Weighted clusters for the SU(4) Heisenberg model on the columnar dimer square lattice, J = (1, 0.2, 0.3)

SU(4) spins, each with four colours, sit on the infinite columnar dimer square lattice. Its 2D cell has two sites (A1, A2), and A2(−1,0) is A2 shifted by (−1,0) cells. Each cell's four bonds form three symmetry classes:
class 1, J₁ = 1: A1–A2 (making dimers)
class 2, J₂ = 0.2: A1–A2(−1,0) (making dimers)
class 3, J₃ = 0.3: A1–A1(0,1), A2–A2(0,1) (making chains)
H = Σ J Pᵢⱼ counts each bond once. Pᵢⱼ swaps two sites' colours. Bound the ground-state energy per site, e.

Bounds are rounded outwards (lower ones down, upper ones up). Unless stated otherwise, gaps and percentages come from the printed numbers.

Let p₁, p₂, p₃ be the means of ⟨P⟩ over each class. Then e = 0.5 p₁ + 0.1 p₂ + 0.3 p₃. The contents of Young diagrams with at most four rows show p₁ ≥ −1 on a bond, p₃ ≥ −1 on a bond and p₁ + p₂ + 2p₃ ≥ −3 on a four-arm star (A1, A2, A1(0,1), A1(0,−1), A2(−1,0)). Multiplying by 0.4, 0.1 and 0.1 and summing gives e ≥ −0.8000.

Any state bounds e from above. These repeat a unit along the given cell vectors, perhaps with commuting or disjoint gates on top, so that interval arithmetic can evaluate them on the infinite lattice.
optimized unit | repeated by | e ≤
four unentangled spins | (1,1) (0,2) | 10⁻⁶
one 8-site cluster | (1,0) (0,4) | −0.5962
one 8-site cluster joined by two 2-site gates | (1,2) (1,−2) | −0.5962

For Anderson's cluster bound, spread one cell's total couplings, 1 for p₁, 0.2 for p₂ and 0.6 for p₃, over the matching terms in a cluster, to make an operator W. Averaged over its symmetry copies, ⟨W⟩ = 2e in the ground state, so e ≥ λ/2 for its lowest eigenvalue λ. The weights can be tuned, and other terms added with weights that cancel over equivalent places, since neither changes that average. These are four of 20 clusters tried with tuned weights, each the best trade-off of bound and simplicity in its size range, except II, picked as a weaker contrast:
I, A1 with its four neighbours and two further sites: A1, A2(−1,0), A2, A1(0,1), A1(0,−1), A2(0,1), A2(0,−1)
II, a square with four of its eight neighbours: A1, A2, A2(0,1), A1(0,1), A1(1,0), A2(−1,0), A1(1,1), A2(−1,1)
III, A1 with its four neighbours and four further sites: A1, A2(−1,0), A2, A1(−1,0), A1(1,0), A1(0,1), A1(0,−1), A2(0,1), A2(0,−1)
IV, a class-1 bond with its six neighbours and two further sites: A1, A2, A1(1,0), A2(−1,0), A1(−1,0), A2(1,0), A1(0,1), A1(0,−1), A2(0,1), A2(0,−1)

The table has certified lower bounds on e, with the number of free weights in brackets. The gap is from a row's best bound to the best trial state's energy, relative to 0.8212, that state's depth below the infinite-temperature energy 0.225.
cluster | sites | bonds by class | equal weights | tuned weights | added pair terms | added three-site terms | gap | seconds
I | 7 | 3+1+4 | −0.6734 | −0.6675 (2) | −0.6642 (4) | −0.6641 (11) | 8.3% | 0.8
II | 8 | 2+4+4 | −0.7823 | −0.7822 (1) | none free | −0.7822 (2) | 23% | 0.5
III | 9 | 4+2+4 | −0.6558 | −0.6494 (4) | −0.6462 (11) | not run | 6.1% | 2
IV | 10 | 5+2+4 | −0.6566 | −0.6492 (2) | −0.6451 (4) | not run | 6.0% | 4
On IV, tuned weights close 12% of the gap from −0.6566 and added pair terms 6.8%. The 7 sites of I beat the 8 of II by 0.1181.

Number the sites of III from 1 to 9. Each row's terms share its weight evenly.
for | terms | equal weight | mean in a ground state of that W | tuned weight
p₁ | 1–3 | 0.25 | −0.926 | 0.8
p₁ | 2–4 | 0.25 | −0.989 | 0.1
p₁ | 6–8, 7–9 | 0.5 | −0.978 | 0.1
p₂ | 1–2 | 0.1 | −0.085 | 0.1
p₂ | 3–5 | 0.1 | −0.213 | 0.1
p₃ | 1–6, 1–7 | 0.3 | −0.530 | 0.3
p₃ | 3–8, 3–9 | 0.3 | −0.517 | 0.3
Equal weights let p₁ be −0.989 on 2–4 but −0.926 on the equivalent 1–3. Tuning gives these two terms the weights 0.10 and 0.80, and both means become −0.977 in a mixture of the tuned W's lowest states. For the Young diagrams [4,3,1,1], [4,2,2,1], [3,3,2,1], [3,2,2,2], [5,2,1,1], W's lowest levels are −1.2992, −1.2881, −1.2881, −1.2658, −1.2124, and no other sector goes below the least of them. With these rounded weights, interval Cholesky factorization proves W ≥ −1.2993, so e ≥ −0.6497. The table's −0.6494 comes from a separate certificate, with the weights tuned to seven decimals.

That optimum still tells apart operators that the lattice makes equivalent. Added terms equalize the sets (a), (b) and (c) in turn, each the best of up to four tried, using five of the seven further free weights.
set | added terms | mean just before its turn | weight
(a) | P on 1–4 | 0.176 | 0.045
(a) | P on 1–5 | 0.021 | −0.012
(a) | P on 2–3 | 0.038 | −0.033
(b) | P on 2–8, 2–9 | 0.495 | 0.032
(b) | P on 4–6, 4–7 | 0.455 | −0.033
(b) | P on 5–6, 5–7 | 0.503 | 0.001
(c) | P on 1–8, 1–9 | −0.420 | 0.135
(c) | P on 3–6, 3–7 | −0.427 | −0.135
The seven earlier weights are now 0.896, 0.005, 0.099, 0.141, 0.059, 0.471, 0.129. With this rounding, W ≥ −1.2927, so e ≥ −0.6464, a gain of 0.0033. With unrounded weights, the three steps bring 76%, 16% and 8% of the gain. The table's −0.6462 comes from a separate certificate, with all eleven free weights tuned to seven decimals.

The best lower bound is the table's entry for IV with added pair terms, whose certificate isn't printed. So −0.6451 ≤ e ≤ −0.5962, which is 0.5962 to 0.6451 below the unentangled state's 0. Diagonalizing 8 sites with periods (1,2) (1,−2) gives an uncertified −0.6106.
uncertified mean | optimum of cluster IV | best trial state | difference × coefficient in e
p₁ | −0.9768 | −0.9935 | −0.0084
p₂ | −0.0219 | 0.2500 | 0.0272
p₃ | −0.5148 | −0.4148 | 0.0300
The last column adds up to 0.0488, which differs from cluster IV's gap of 0.0489 owing to rounding.

Retuning cluster I, without added terms, at other values of J₂ gives these bounds, beside its uncertified means:
J₂ | e ≥ | p₁ | p₂ | p₃
−0.4 | −0.7811 | −0.94 | 0.73 | −0.54
−0.2 | −0.7122 | −0.97 | 0.64 | −0.54
0 | −0.6549 | −0.99 | 0.35 | −0.54
0.4 | −0.7379 | −0.97 | −0.85 | −0.28
0.6 | −0.8349 | −0.98 | −0.99 | −0.16
1 | −1.0331 | −0.98 | −0.99 | −0.15
Used as a trial state at another J₂, the original ground state has energy e + (0.5 p₂)(J₂ − 0.2), which can't be below that row's bound. Since e ≤ −0.5962, J₂ = −0.2 gives p₂ ≤ (−0.7122 + 0.5962)/(−0.2) ≤ 0.580.